Casimir bounds for V₁₀ as a three-armed dendrimer

Sites 1, 2, 3, 4 are V⁴⁺ (s = 1/2); sites 5…10 are V³⁺ (s = 1). H = Σ J Sᵢ·Sⱼ over 9 bonds (model values, cm⁻¹):
J = 60 on 2–5, 2–6, 3–7, 3–8, 4–9, 4–10
J = 40 on 1–2, 1–3, 1–4
Bound E₀, the lowest of its 11,664 energies, by splitting H into solvable pieces.

Bounds are rounded outwards (lower ones down, upper ones up). Gaps, the slack and its shares come from the printed numbers.

If H is a sum of pieces, E₀ is at least the sum of their lowest eigenvalues. S(A) sums the spins on the sites A, so S(A)² = Σ s(s+1) + 2Σ Sᵢ·Sⱼ. Two such spins of sizes a and b, coupled to c (written a ⊗ b → c), have S(A)·S(B) = [c(c+1) − a(a+1) − b(b+1)]/2. Images are under the 48 symmetries generated by (9 10), (7 8), (3 4)(7 9)(8 10), (5 6) and (2 3)(5 7)(6 8).

Minimizing each bond, E₀ ≥ −3×40×(1/2)×(1/2 + 1) − 6×60×(1/2)×(1 + 1) = −450. That would need S₁·S(2,3,4) = −3×0.75 = −2.25, below its minimum −1.25.

A star is a site with some of its neighbours. A linear program shares the couplings among stars:
  40 S₂·S(1,5,6) ≥ −40×(1/2)×(5/2 + 1) = −70; likewise S₃·S(1,7,8) and S₄·S(1,9,10)
  20 S₂·S(5,6) ≥ −20×(1/2)×(2 + 1) = −30; likewise S₃·S(7,8) and S₄·S(9,10)
Pairs in several pieces get their full J: 40 + 20 = 60 on 2–5 (and pairs equivalent by symmetry). So E₀ ≥ −3×70 − 3×30 = −300.

Any state's mean energy bounds E₀ from above. A collinear state with 2, 3, 4 down satisfies every bond and gives −6×30 − 3×10 = −210. In a coupled state Sᵢ acts as gᵢS(A) (projection theorem), with g = 1 at first. Joining A to B adds the energy K times the product S(A)·S(B), where K = Σ J gᵢgⱼ over the bonds between them:
  Align S(1,5,6) to 5/2: g = 1/5 for s = 1/2 and 2/5 for s = 1.
  Align S(7,8) to 2: g = 1/2.
  Align S(9,10) to 2: g = 1/2.
  S₃ with S(7,8), 1/2 ⊗ 2 → 3/2: product (3.75 − 0.75 − 6)/2 = −1.5, K = 2×60×(1/2) = 60, energy −90; g scales by (0.75 − 1.5)/3.75 = −1/5 and 6/5.
  S₄ with S(9,10), 1/2 ⊗ 2 → 3/2: product (3.75 − 0.75 − 6)/2 = −1.5, K = 2×60×(1/2) = 60, energy −90; g scales by (0.75 − 1.5)/3.75 = −1/5 and 6/5.
  S(1,5,6) with S₂, 5/2 ⊗ 1/2 → 2: product (6 − 8.75 − 0.75)/2 = −1.75, K = 40×(1/5) + 2×60×(2/5) = 56, energy −98; g scales by (8.75 − 1.75)/6 = 7/6 and −1/6.
  S(1,2,5,6) with S(3,7,8), 2 ⊗ 3/2 → 7/2: product (15.75 − 6 − 3.75)/2 = 3, K = 40×(−1/5)×(7/30) = −28/15, energy −5.6; g scales by (6 + 3)/15.75 = 4/7 and 3/7.
  S(1,2,3,5,6,7,8) with S(4,9,10), 7/2 ⊗ 3/2 → 5: product (30 − 15.75 − 3.75)/2 = 5.25, K = 40×(−1/5)×(2/15) = −16/15, energy −5.6.
So E₀ ≤ −2×90 − 98 − 2×5.6 = −289.2, with S = 5.

method | certified E₀ | relative gap to −294.87
9 bonds | ≥ −450.00 | 53%
+ 16 stars | ≥ −300.00 | 1.7%
+ mixtures of S(A)², S(B)², S(A)·S(B) (0.1 s) | ≥ −300.00 | 1.7%
SDP, ⟨O†O⟩ ≥ 0 for O linear in the spins (7 moments, <0.1 s) | ≥ −530.91 | 80%
SDP, O quadratic (65 moments, 0.1 s) | ≥ −295.14 | 0.092%
collinear | ≤ −210.00 | 29%
coupled | ≤ −289.20 | 1.9%
diagonalization (blocks ≤ 530, 0.2 s) | −294.88 to −294.87 | 0

Uncertified ⟨Sᵢ·Sⱼ⟩, averaged over images, in the ground state (coupled state in brackets): −0.257 (−0.210) on 1–2, −0.733 (−0.733) on 2–5. The last split's slack, −294.87 + 300 = 5.13, divides among its pieces by how far their means in that state (from unrounded correlations) exceed their minima:
piece | mean | minimum | share with images
40 S₂·S(1,5,6) | −68.95 | −70 | 61%
20 S₂·S(5,6) | −29.34 | −30 | 39%

Diagonalization finds S = 5 for the ground state. It puts other total spins, led by 4, above −290.66, so at least 4.21 cm⁻¹ higher.